Raising a lower bound with batches of operators: two C–H σ bonds and one lone pair of diazirine with its C–H5 bond stretched to 1.65 Å

Diazirine (CH₂N₂, SMILES C1N=N1, with its heavy atoms numbered from the left), with its C–H5 bond stretched from 1.08 to 1.65 Å. Bond lengths in Å: C–H4 1.08. We keep 6 electrons in 5 atom-centred combinations of RHF/6-31G orbitals, and freeze the other 16. They are 1 = sp(C→H4), 2 = s(H4), 3 = sp(N3), 4 = sp(C→H5), 5 = s(H5).

Let a_p and b_p remove an up and a down electron from orbital p, and E_pq = a_p†a_q + b_p†b_q. Then H = Σ h_pq E_pq + ½ Σ (pq|rs) (E_pq E_rs − δ_qr E_ps) is defined by these rounded integrals, with h_pq = h_qp and (pq|rs) = (qp|rs) = (rs|pq). Any others are set to zero. That can drop small repulsion integrals, apart from their mean field, which we add to h. With that and the rounding, this H is only a model of the active space. Energies are in millihartree.
h11 = −2492, h22 = −1898, h33 = −2422, h44 = −2374, h55 = −1725, h12 = −433, h13 = 12, h14 = −88, h15 = −27, h23 = −1, h24 = −9, h25 = −20, h34 = 6, h35 = −1, h45 = −151
(11|11) = 831, (11|22) = 504, (11|33) = 272, (11|44) = 595, (11|55) = 284, (22|22) = 811, (22|33) = 212, (22|44) = 351, (22|55) = 211, (33|33) = 781, (33|44) = 273, (33|55) = 188, (44|44) = 717, (44|55) = 373, (55|55) = 684
(12|12) = 13, (14|14) = 54, (15|15) = 2, (24|24) = 10, (34|34) = 2, (45|45) = 9
(11|12) = 7, (11|13) = −4, (11|14) = 2, (11|15) = 11, (11|23) = −5, (11|24) = −3, (11|25) = −2, (11|35) = −2, (11|45) = −23, (22|12) = 21, (22|13) = −3, (22|14) = −2, (22|15) = 8, (22|23) = −11, (22|24) = −42, (22|25) = −6, (22|34) = 2, (22|45) = −8, (33|12) = −4, (33|14) = −20, (33|15) = 5, (33|23) = 5, (33|24) = 8, (33|25) = −3, (33|34) = −2, (33|35) = 3, (33|45) = −9, (44|12) = −16, (44|14) = 22, (44|23) = −4, (44|24) = 28, (44|34) = −5, (44|45) = −8, (55|12) = −3, (55|14) = 17, (55|15) = −11, (55|24) = 15, (55|25) = 2, (55|34) = −2, (55|35) = −4
(12|24) = −5, (14|15) = −6, (14|24) = −2, (14|45) = 3

E₀ is the lowest energy of this finite-basis H for 6 electrons with total spin 0. ⟨H⟩ is linear in the moments γ_pq = ⟨E_pq⟩ and Γ(pq|rs) = ⟨E_pq E_rs⟩ − δ_qr γ_ps, the spin-free one- and two-electron reduced density matrices (RDMs). As H is real, we can take the state to be real, with γ_pq = γ_qp and Γ(pq|rs) = Γ(rs|pq) = Γ(qp|sr). Minimizing ⟨H⟩ over all values of the moments that meet a chosen set of necessary conditions is a semidefinite program, and gives a lower bound (the variational 2-RDM method, or bootstrap).

Our operators are the excitations E_pq, the triplet excitations M_pq = √6 b_p†a_q, the singlet pairs S_pq = b_q a_p + b_p a_q, the triplet pairs T_pq = √6 a_q a_p, the hole pairs S† and T†, and c_p = √2 a_p and c†. The square roots only clear fractions. Averaging a state over all directions of its spin leaves γ and Γ unchanged, so we always do so, for trial states too. Then γ and Γ determine the averages of our operators' products, through ⟨a_p†a_q⟩ = γ_pq/2, ⟨a_p†b_r†b_s a_q⟩ = [2Γ(pq|rs) + Γ(ps|rq)]/6 and ⟨a_p†a_r†a_s a_q⟩ = [Γ(pq|rs) − Γ(ps|rq)]/6, and the same with a and b exchanged.

The N-representability conditions that we impose are:
- Sum rules, two for the number of electrons and one for the total spin: Σ γ_pp = 6, Σ_r Γ(pq|rr) = 5γ_pq and Σ_r Γ(pr|rq) = −γ_pq.
- The square O†O has ⟨O†O⟩ ≥ 0 for every real combination O of the operators in a chosen basis, so that their moment matrix ⟨A†B⟩ is positive semidefinite. It has a block for each type of operator, and the constant 1 counts as type E. Complete blocks give the P (S, T), Q (S†, T†) and G (E, M) conditions.

For a cubic operator O, the three-body terms cancel in the anticommutator {O†, O} = O†O + OO†, which we take as its square. So ⟨{O†, O}⟩ ≥ 0 is one more condition on the same moments (Erdahl). Cubic operators in the basis get blocks of their own, with entries ⟨{A†, B}⟩. The blocks Ec and Ma hold the products E_pq c_r (spin 1/2) and M_pq a_r (spin 3/2), and if complete they give the T2 condition. Sc and Ta hold S_pq c_r (spin 1/2) and T_pq a_r (spin 3/2), and give T1. Not all are independent, as S_pq c_r + S_qr c_p + S_rp c_q = 0.

This H is small enough to diagonalize, so we do that first. To make a trial state, we take the main kets of the exact lowest state, and optimize and round their amplitudes. This trial state, which we don't normalize, gives an upper bound. In its kets, pq creates the singlet pair a_p†b_q† + a_q†b_p†, and pp creates a_p†b_p†.
ψ = 500|11 33 45⟩ + 498|12 33 45⟩ + 372|12 33 44⟩ + 349|11 33 44⟩ + 340|22 33 45⟩ + 333|11 33 55⟩ + 296|12 33 55⟩ + 282|22 33 44⟩ + 184|22 33 55⟩ − 53|11 25 33⟩ − 32|11 24 33⟩ − 30|25 33 44⟩ + 25|15 22 33⟩ − 18|15 33 44⟩ − 16|33 44 55⟩ + 14|14 22 33⟩ + 11|14 25 33⟩ + 10|24 33 55⟩ − 9|11 22 33⟩ + 8|11 23 45⟩ − 8|13 22 45⟩ − 7|13 22 44⟩ + 6|11 23 44⟩ + 5|11 23 55⟩ − 4|13 22 55⟩ − 3|11 34 55⟩ + 3|14 33 55⟩ − 2|12 34 55⟩
Its energy is U ≈ −9398.572, and its correlation energy, counted from the determinant of its most occupied natural orbitals, is 48. The orbitals hold 1.16, 0.85, 2.00, 1.06 and 0.94 electrons, each rounded separately. By the gap we mean U minus the lower bound, and by a gain or loss a rise or fall of the lower bound. We also use E₀ to judge our progress and decide when to stop.

We start with every linear and quadratic operator in the basis. The bound is then −9399.408.

For a large molecule, one solve for each operator is too slow, so here we add batches of up to 7. A candidate is an operator or small group that would give its block a negative eigenvalue at the minimizer, and its square is that of the lowest eigenvector. In each round we shortlist up to 80 candidates, by cheap estimates that use ψ. Choices are made before rounding, and ties or very near ties are broken arbitrarily. Gains, losses and computed bounds follow from the rounded gaps, so a very small gain or loss shows as zero. Moments, matrix entries, weights and other diagnostics are each rounded from unrounded values, so they can disagree in the last digits, or show as zero when small. Numbers are computed in floating point unless they are called proved. Proved bounds are rounded outwards, and the windows between them come from the printed numbers, as do percentages. By the minimizer we mean the optimal moments, taken near their analytic centre if they aren't unique.

If a square averages to −v at the minimizer, forcing it up to zero should raise the bound by about kv²/2, where k is its stiffness. A new operator often gains more than that, since it allows other squares too. One extra solve gives the stiffness of every square: 1/k = gᵀ(∇²Φ)⁻¹g, where g is the gradient of that average with respect to the independent moments, and Φ = −μ Σ log det is the interior-point solver's barrier, summed over the blocks and scalar inequalities, at the central path's point with μ = gap/200.

Candidates can overlap, if they push the minimizer the same way. With C_ij = g_iᵀ(∇²Φ)⁻¹g_j, the overlap of two is C_ij/√(C_ii C_jj), and a batch's joint estimate is the maximum of w·v − wᵀCw/2 over weights w ≥ 0. We fill batches in several ways: by violation per operator, by estimate per operator, by whatever adds most to the joint estimate per operator, and by estimate within each of the two most promising blocks, if that gives a full batch that is new. To offset the factors √6, we divide the violations in blocks Ma and Ta by 1.5 before comparing them. We then solve again for each batch and keep the best. The gains of single candidates and pairs are shown only for comparison, and the pairs are mostly those with the lowest and highest overlaps.

The dual solution is a certificate: it writes ⟨H⟩ as the bound plus nonnegative terms, such as weighted squares. A term's slack is its value in ψ, so the slacks add up to the gap and show where the bound, or ψ, falls short. In a tight certificate, an operator's square can therefore have a large weight only if the operator nearly annihilates ψ. A certificate's split into squares isn't unique, so squares that we quote in different places can come from different splits.

Round 1. The gap is 0.836.
The candidates in any of the batches:
add | lowest eigenvector of the enlarged matrix | eigenvalue −v | eigenvector's square in ψ | k | kv²/2 | gain
M11a5, M44a5, M52a4 | M44a5 + 0.05 M52a4 − 0.03 M11a5 | −0.0010 | 0.0017 | 38000 | 0.019 | 0.023
M22a4, M42a4, M51a2, M54a5 | 0.8 M51a2 − 0.6 M54a5 − 0.07 M42a4 − 0.04 M22a4 | −0.0022 | 0.0020 | 53000 | 0.13 | 0.158
S11c5, S22c1, S25c4, S55c1 | 0.8 S22c1 − 0.5 S25c4 − 0.3 S55c1 − 0.06 S11c5 | −0.0047 | 0.0022 | 11000 | 0.12 | 0.123
S14c2, S24c1, S55c1 | 0.7 S14c2 − 0.7 S24c1 − 0.05 S55c1 | −0.0011 | 0.0029 | 18000 | 0.011 | 0.013
S14c5, S15c2, S25c1, S55c4 | 0.8 S55c4 − 0.4 S25c1 + 0.4 S15c2 + 0.1 S14c5 | −0.0035 | 0.0022 | 28000 | 0.17 | 0.203
S14c5, S25c1, S55c4 | S55c4 + 0.08 S14c5 − 0.07 S25c1 | −0.0016 | 0.0028 | 16000 | 0.020 | 0.021
Some pairs of them:
one | other | overlap | gain from both
M11a5, M44a5, M52a4 | S11c5, S22c1, S25c4, S55c1 | 0.13 | 0.145
M11a5, M44a5, M52a4 | S14c2, S24c1, S55c1 | 0.93 | 0.023
M22a4, M42a4, M51a2, M54a5 | S14c5, S15c2, S25c1, S55c4 | 0.93 | 0.203
M22a4, M42a4, M51a2, M54a5 | S14c5, S25c1, S55c4 | 0.63 | 0.158
The batches:
filled by | candidates | sum of estimates | joint estimate | gain
most violated | S11c5, S22c1, S25c4, S55c1; S14c5, S25c1, S55c4 | 0.140 | 0.12 | 0.188
highest estimates | S14c5, S15c2, S25c1, S55c4; M11a5, M44a5, M52a4 | 0.189 | 0.17 | 0.203
best joint estimate | S14c5, S15c2, S25c1, S55c4; M11a5, M44a5, M52a4 | 0.189 | 0.17 | 0.203
block Sc only | S14c5, S15c2, S25c1, S55c4; S14c2, S24c1, S55c1 | 0.181 | 0.17 | 0.328
block Ma only | M22a4, M42a4, M51a2, M54a5; M11a5, M44a5, M52a4 | 0.149 | 0.14 | 0.241
We keep S14c2, S14c5, S15c2, S24c1, S25c1, S55c1 and S55c4. The new certificate has S55c1 in the square of S55c4 − 0.43 S25c1 + 0.37 S15c2 + 0.03 S55c1 + …, with weight 96, and its cross terms with S55c1 supply 23 of the coefficient 34 of Γ(14|55) in ⟨H⟩.

Round 2. The gap is 0.508.
The candidates in any of the batches:
add | eigenvector | −v | in ψ | k | kv²/2 | gain
S11c4 | 0.8 S55c4 − 0.5 S25c1 + 0.3 S15c2 − 0.07 S11c4 + … | −0.0013 | 0.00086 | 130000 | 0.11 | 0.112
S11c4, S22c4 | 0.6 S55c4 + 0.4 S22c4 − 0.4 S11c4 + 0.3 S15c2 + … | −0.0037 | 0.00052 | 3000 | 0.021 | 0.134
S15c4 | 0.7 S14c5 − 0.6 S15c4 + 0.3 S15c2 − 0.3 S25c1 + … | −0.0019 | 0.00037 | 29000 | 0.052 | 0.074
S22c1 | 0.7 S22c1 + 0.6 S14c2 − 0.5 S24c1 + 0.04 S25c1 + … | −0.0021 | 0.0012 | 12000 | 0.026 | 0.023
S22c4 | 0.8 S55c4 − 0.5 S25c1 + 0.3 S15c2 − 0.06 S22c4 + … | −0.00073 | 0.00067 | 120000 | 0.032 | 0.063
S24c5 | 0.7 S14c2 − 0.6 S24c1 + 0.3 S24c5 + 0.2 S55c1 + … | −0.0016 | 0.0012 | 31000 | 0.040 | 0.048
S24c5, S44c1 | 0.6 S55c1 + 0.4 S14c2 + 0.4 S24c5 − 0.4 S44c1 + … | −0.0056 | 0.00031 | 5200 | 0.082 | 0.101
S44c1, S45c2 | 0.7 S55c1 + 0.4 S14c2 − 0.4 S44c1 − 0.4 S24c1 + … | −0.0051 | 0.00091 | 3700 | 0.048 | 0.107
S44c2 | 0.8 S55c4 + 0.5 S14c5 + 0.3 S44c2 − 0.2 S25c1 + … | −0.0015 | 0.0014 | 12000 | 0.014 | 0.059
S44c3 | 0.9 S55c4 − 0.3 S25c1 + 0.3 S15c2 + 0.012 S44c3 + … | −0.00022 | 0.00074 | 390000 | 0.009 | 0.017
S45c1 | 0.8 S14c5 + 0.4 S45c1 + 0.3 S15c2 − 0.3 S25c1 + … | −0.00094 | 0.00032 | 130000 | 0.057 | 0.074
Some pairs of them:
one | other | overlap | gain from both
S11c4, S22c4 | S44c2 | −0.37 | 0.175
S15c4 | S45c1 | 0.96 | 0.074
S24c5 | S44c3 | −0.07 | 0.062
S44c1, S45c2 | S44c2 | 0.83 | 0.135
The batches:
filled by | candidates | sum of estimates | joint estimate | gain
most violated | S24c5, S44c1; S22c1; S15c4; S11c4, S22c4; S44c2 | 0.195 | 0.18 | 0.309
highest estimates | S11c4; S45c1; S15c4; S24c5, S44c1; S22c4; S22c1 | 0.359 | 0.27 | 0.259
best joint estimate | S11c4; S24c5; S44c3; S45c1; S44c1, S45c2; S22c1 | 0.290 | 0.27 | 0.307
We keep S11c4, S15c4, S22c1, S22c4, S24c5, S44c1 and S44c2.

Round 3. The gap is 0.199.
Terms with most slack, taking at most one from each block: the square of E11 − 0.85 E12 − 0.7 E22 + 0.58 E21 + … with weight 182 has 0.043; the square of S25c1 − 0.85 S55c4 − 0.63 S15c2 + 0.4 S14c5 + … with weight 27 has 0.022.
The off-diagonal moments that lower the minimizer's energy most, relative to ψ, are Γ(14|41) = −0.6152 (−0.6131 in ψ; coefficient 54 in ⟨H⟩, counting every term with this moment), γ34 = −0.006 (−0.001 in ψ; coefficient 12 in ⟨H⟩), Γ(35|55) = 0.009 (0.003 in ψ; coefficient −8 in ⟨H⟩) and Γ(11|35) = 0.013 (0.005 in ψ; coefficient −4 in ⟨H⟩).
The candidates in any of the batches:
add | eigenvector | −v | in ψ | k | kv²/2 | gain
S13c2 | 0.8 S22c1 + 0.2 S24c1 − 0.2 S22c4 − 0.03 S13c2 + … | −0.00043 | 0.00019 | 95000 | 0.009 | 0.010
S14c3 | 0.6 S25c1 − 0.4 S15c2 + 0.4 S15c4 + 0.03 S14c3 + … | −0.00067 | 0.00019 | 140000 | 0.031 | 0.033
S15c3 | 0.6 S25c1 − 0.4 S15c2 − 0.3 S14c2 + 0.03 S15c3 + … | −0.00065 | 0.00018 | 180000 | 0.038 | 0.033
S24c3 | 0.6 S25c1 − 0.4 S15c2 − 0.3 S14c2 + 0.03 S24c3 + … | −0.00068 | 0.00017 | 140000 | 0.032 | 0.035
S25c3 | 0.6 S25c1 − 0.4 S15c2 + 0.3 S22c4 + 0.03 S25c3 + … | −0.00066 | 0.00017 | 190000 | 0.041 | 0.036
S34c1 | 0.5 S25c1 − 0.4 S15c2 + 0.4 S24c1 − 0.03 S34c1 + … | −0.00068 | 0.00019 | 75000 | 0.017 | 0.022
S34c2 | 0.5 S25c1 − 0.4 S15c2 + 0.4 S24c1 − 0.03 S34c2 + … | −0.00069 | 0.00018 | 77000 | 0.018 | 0.023
S34c5 | 0.9 S55c4 − 0.3 S25c1 + 0.2 S15c2 − 0.03 S34c5 + … | −0.00044 | 0.00025 | 200000 | 0.019 | 0.030
S35c1 | 0.5 S25c1 − 0.4 S15c2 + 0.4 S55c1 − 0.03 S35c1 + … | −0.00083 | 0.00016 | 78000 | 0.027 | 0.029
S35c2 | 0.5 S25c1 − 0.4 S15c2 + 0.4 S55c1 − 0.04 S35c2 + … | −0.00080 | 0.00017 | 78000 | 0.025 | 0.028
S35c4 | 0.9 S55c4 − 0.3 S25c1 + 0.2 S55c1 − 0.03 S35c4 + … | −0.00044 | 0.00024 | 190000 | 0.018 | 0.029
S44c5 | 0.8 S44c5 + 0.4 S55c4 + 0.2 S22c1 + 0.2 S44c1 + … | −0.00079 | 0.00024 | 40000 | 0.012 | 0.034
S45c2 | 0.5 S15c4 − 0.5 S14c5 + 0.3 S24c5 + 0.2 S45c2 + … | −0.00029 | 0.00021 | 190000 | 0.008 | 0.012
S55c2 | 0.6 S44c2 − 0.5 S55c2 + 0.4 S55c1 + 0.3 S24c5 + … | −0.00089 | 0.000090 | 63000 | 0.025 | 0.038
Some pairs of them:
one | other | overlap | gain from both
S13c2 | S45c2 | −0.25 | 0.027
S14c3 | S24c3 | 0.98 | 0.042
S14c3 | S45c2 | 0.07 | 0.040
S34c1 | S34c2 | 0.98 | 0.025
The batches:
filled by | candidates | sum of estimates | joint estimate | gain
most violated | S55c2; S35c1; S35c2; S44c5; S34c2; S34c1; S24c3 | 0.156 | 0.083 | 0.102
highest estimates | S25c3; S15c3; S24c3; S14c3; S35c1; S55c2; S35c2 | 0.219 | 0.067 | 0.097
best joint estimate | S25c3; S34c5; S44c5; S35c1; S45c2; S13c2; S35c4 | 0.134 | 0.10 | 0.111
We keep S13c2, S25c3, S34c5, S35c1, S35c4, S44c5 and S45c2. To see why S55c1 and S45c2 go together, note that (S55c1)†|12 33 44⟩ = (S45c2)†|11 33 45⟩. These kets have amplitudes 372 and 500 in ψ, so they cancel in the adjoint of S55c1 − 0.74 S45c2. Its square averages to 0.032 in ψ, against 1.3 for S55c1 alone. The new certificate has S45c2 in the square of S14c2 − 0.9 S55c4 − 0.85 S24c1 − 0.53 S55c1 + 0.34 S45c2 + …, with weight 17.

Round 4. The gap is 0.088.
Slack in each block or other part of the certificate, leaving out any that rounds to zero: E 0.040, M 0.004, S 0.015, S† 0.017, T† 0.001, Sc 0.011.
Terms with most slack: the square of E11 − 0.81 E12 − 0.64 E22 + 0.56 E21 + … with weight 198 has 0.040; the square of S45 − 0.77 S44 − 0.67 S55 + 0.56 S14 + … with weight 34 has 0.014.
The candidates in any of the batches:
add | eigenvector | −v | in ψ | k | kv²/2 | gain
S11c2 | 0.8 S11c2 + 0.3 S25c1 + 0.3 S22c4 + 0.2 S14c5 + … | −0.00037 | 0.000015 | 67000 | 0.005 | 0.005
S11c5 | 0.6 S24c5 + 0.4 S45c2 − 0.4 S22c4 − 0.1 S11c5 + … | −0.00021 | 0.000037 | 120000 | 0.003 | 0.005
S14c3 | 0.6 S14c2 − 0.5 S24c1 + 0.4 S24c5 − 0.018 S14c3 + … | −0.000040 | 0.000022 | 2000000 | 0.002 | 0.002
S22c5 | 0.6 S24c5 + 0.4 S45c2 − 0.3 S22c4 − 0.09 S22c5 + … | −0.00022 | 0.000041 | 110000 | 0.003 | 0.005
S23c4 | 0.7 S22c4 − 0.5 S11c4 + 0.3 S25c1 − 0.03 S23c4 + … | −0.000081 | 0.000046 | 400000 | 0.001 | 0.002
S33c4 | 0.8 S55c4 + 0.5 S44c5 + 0.3 S22c1 + 0.001 S33c4 + … | −0.0000083 | 0.000030 | 2400000 | <0.001 | 0.000
S34c1 | 0.5 S24c1 − 0.4 S14c2 − 0.4 S24c5 − 0.022 S34c1 + … | −0.000073 | 0.000021 | 930000 | 0.002 | 0.003
S34c2 | 0.5 S24c1 − 0.4 S22c4 − 0.4 S24c5 − 0.03 S34c2 + … | −0.000072 | 0.000038 | 810000 | 0.002 | 0.003
S55c2 | 0.6 S44c2 − 0.5 S55c2 + 0.3 S11c4 − 0.3 S22c4 + … | −0.00031 | 0.000049 | 72000 | 0.003 | 0.007
Some pairs of them:
one | other | overlap | gain from both
S11c2 | S23c4 | −0.08 | 0.008
S11c5 | S22c5 | 0.98 | 0.020
S22c5 | S55c2 | −0.17 | 0.015
S34c1 | S34c2 | 0.90 | 0.004
The batches:
filled by | candidates | sum of estimates | joint estimate | gain
most violated | S11c2; S55c2; S22c5; S11c5; S23c4; S34c1; S34c2 | 0.019 | 0.012 | 0.039
highest estimates | S11c2; S55c2; S22c5; S34c1; S11c5; S34c2; S14c3 | 0.020 | 0.013 | 0.038
best joint estimate | S11c2; S34c1; S22c5; S14c3; S55c2; S23c4; S33c4 | 0.016 | 0.014 | 0.028
We keep S11c2, S11c5, S22c5, S23c4, S34c1, S34c2 and S55c2.

With 28 operators added, the bound is −9398.621 and the gap is 0.049. We stop here, because little is left to gain in this way.

To judge what completing one block would gain, we can add up kv²/2 over the negative eigenvectors that it would have at the last minimizer:
block | lowest eigenvalue | Σ kv²/2 | gain
Ec | −0.00091 | 0.025 | 0.038
Ma | −0.000077 | 0.001 | 0.002
Sc | −0.00010 | <0.001 | 0.002
Ta | 0 | 0 | 0.000
Completing every cubic block would leave a gap of 0.011.

The sum-of-squares certificate for the conditions that we chose, rounded to rational numbers and verified in exact arithmetic, proves E₀ ≥ −9398.622. These are some of its main squares:
weight | operator | slack
86 | S45† + 0.82 S44† + 0.66 S55† + 0.38 S14† + … | 0.008
49 | S55c4 − 0.72 S11c2 + 0.51 S44c5 − 0.48 S22c1 + … | 0.001
33 | S14c5 − 0.86 S15c4 + 0.65 S25c1 − 0.42 S15c2 + … | 0.001
27 | S14c2 − 0.68 S24c1 − 0.66 S24c5 + 0.56 S22c1 + … | 0.001
22 | S11c5 − 0.91 S22c5 − 0.78 S22c1 − 0.77 S55c1 + … | 0.003
20 | S11c4 − S22c4 + 0.77 S11c2 + 0.75 S44c2 + … | 0.003
The operator S45† + 0.9 S55† puts an electron into the bonding combination of sp(C→H5) and s(H5), φ4 + 0.9φ5 (where φ_p is orbital p), which already holds 1.92 electrons. So its square averages to only 0.15 in ψ, against 1.4 for S45† alone.
Note that S14c5|11 33 45⟩ = S15c4|11 33 45⟩. So this ket of ψ is annihilated by S14c5 − S15c4. Its square averages to 0.010 in ψ, against 0.65 for S14c5 alone.
Note that S14c2|12 33 45⟩ = S24c1|12 33 45⟩ and S14c2|14 25 33⟩ = −2 S24c1|12 33 45⟩. In ψ, |12 33 45⟩ and |14 25 33⟩ have amplitudes 498 and 11, so they cancel in S14c2 − 0.96 S24c1. Its square averages to 0.011 in ψ, against 0.54 for S14c2 alone.

With the trial state, we have proved −9398.622 ≤ E₀ ≤ −9398.572, a window of 0.050, or 0.10% of ψ's correlation energy. Our earlier diagonalization gave E₀ ≈ −9398.583, so the lower bound is off by 0.039 and the upper by 0.011.